Electron capture from hydrogen (n = 2) into Ne⁹⁺ (n = 13)

An electron in ℝ³ has H = −½Δ − 10/r_A − 1/r_B in atomic units, with A and B fixed R apart. In ξ = (r_A+r_B)/R and η = (r_B−r_A)/R, the level 13qπ of NeH¹⁰⁺ has axial angular momentum m = 1, no node in ξ and 11 nodes in η, and 14rπ has one more in η (the names are those of the united atom). How close do their energies E come for 40 ≤ R ≤ 60?

Bounds are rounded outwards (lower ones down, upper ones up). Percentages and the tables' bounds on the gap come from the printed numbers.

A's n = 13 parabolic state with n₁ = 0, n₂ = 11 has E ≈ −50/169 − 1/R − 429/(20R²) − 471.5/R³, and B's n = 2 state with n₂ = 0 has E ≈ −1/8 − 10/R + 60/R³. To order 1/R these uncertified curves meet at 9/(231/1352) = 52.7, and with all their terms at 48.8. Their combinations have 11 + 0 = 11 or 12 nodes in η.

With E = −2p²/R², 2r_Ar_B(H−E) is the sum of X = −∂(ξ²−1)∂ + 1/(ξ²−1) + p²(ξ²−1) − 11Rξ on ξ > 1 and Y = −∂(1−η²)∂ + 1/(1−η²) + p²(1−η²) − 9Rη on |η| < 1. Both levels use X's lowest eigenvalue α, with Y's twelfth or 13th β. Those never coincide, so 13qπ and 14rπ can't cross. As α + β grows with p and vanishes at a level, the level is above a trial energy exactly when α + β > 0 there. On Laguerre and Legendre series, X and Y are diagonal plus a sum of squares. Dropping the squares beyond a cut gives exact floors under α and β, and zeroing the coefficients beyond it gives ceilings.
At R = 48 and p = 19.63, 13qπ has α ≤ −479.4 and β ≤ 479.0, so α + β ≤ −0.4, and 14rπ has α ≥ −479.5 and β ≥ 479.7, so α + β ≥ 0.2. In Y, 385.3(1−η²) − 432.0η crests at η = −0.56 with the value 506.4, 27.4 above 13qπ's β ≈ 479.0, so the electron has to tunnel from B to A.

At 48, cuts at N Laguerre and L Legendre terms give:
N | L | 13qπ | 14rπ | apart by at least | time
3 | 23 | [−0.751, −0.329] | [−0.643, −0.298] | overlap | 20 ms
3 | 26 | [−0.530, −0.334] | [−0.442, −0.316] | overlap | 30 ms
3 | 29 | [−0.345, −0.334] | [−0.340, −0.329] | overlap | 30 ms
4 | 32 | [−0.3362, −0.3349] | [−0.3343, −0.3336] | 0.0006 | 30 ms
4 | 35 | [−0.33517, −0.33512] | [−0.33391, −0.33385] | 0.00121 | 30 ms
5 | 38 | [−0.33513, −0.33512] | [−0.33387, −0.33386] | 0.00125 | 30 ms

From 40 to 60 the two trade places. The last column has each one's probability (uncertified) of being on B's side of the crest in Y's potential.
R | 13qπ | 14rπ | gap ≤ | on B
40 | [−0.378, −0.377] | [−0.352, −0.351] | 0.027 | 0.94, 0.10
47 | [−0.3392, −0.3391] | [−0.3360, −0.3359] | 0.0033 | 0.91, 0.08
47.7 | [−0.3362, −0.3361] | [−0.3347, −0.3346] | 0.0016 | 0.72, 0.28
48 | [−0.335127, −0.335126] | [−0.333861, −0.333860] | 0.00127 | 0.43, 0.57
48.3 | [−0.3344, −0.3343] | [−0.3329, −0.3328] | 0.0016 | 0.16, 0.83
49 | [−0.3332, −0.3331] | [−0.3300, −0.3299] | 0.0033 | 0.02, 0.97
60 | [−0.323, −0.322] | [−0.293, −0.292] | 0.031 | <0.01, >0.99

A table says nothing between its rows, but the product RE falls as R grows, by the virial theorem. So on a stretch [x, y] the gap is at least (y × 14rπ's floor at y − x × 13qπ's ceiling at x)/y. For instance,
on [55, 60], (55×0.326 − 60×0.293)/60 ≥ 0.00583;
on [52.2, 55], (52.2×0.328 − 55×0.308)/55 ≥ 0.00330;
on [50.6, 52.2], (50.6×0.33 − 52.2×0.318)/52.2 ≥ 0.00188;
on [48.071, 48.17], (48.071×0.33492 − 48.17×0.33331)/48.17 ≥ 0.000921;
on [47.98, 48.071], (47.98×0.33518 − 48.071×0.33364)/48.071 ≥ 0.000905;
on [47.885, 47.98], (47.885×0.33549 − 47.98×0.33393)/47.98 ≥ 0.000895;
on [42.9, 45.2], (42.9×0.3601 − 45.2×0.3394)/45.2 ≥ 0.00237;
on [40, 42.9], (40×0.377 − 42.9×0.345)/42.9 ≥ 0.00651.
20 stretches prove a gap of at least 0.000800, 34 stretches (1.4 s) prove 0.00115, and 79 stretches (3.5 s) prove 0.00125. So the least gap is in [0.00125, 0.00127], which fixes it to 1.6%; its top end is 1.0% of hydrogen's n = 2 binding energy.

The slopes of the two series differ by 9/R² − 42.9/R³ − 1595/R⁴ = 0.00322 at R = 48.0. With that, Landau–Zener theory (no bound) gives even odds of capture in one passage at the radial speed π(0.00127)²/(2 ln 2 × 0.00322) = 0.0011.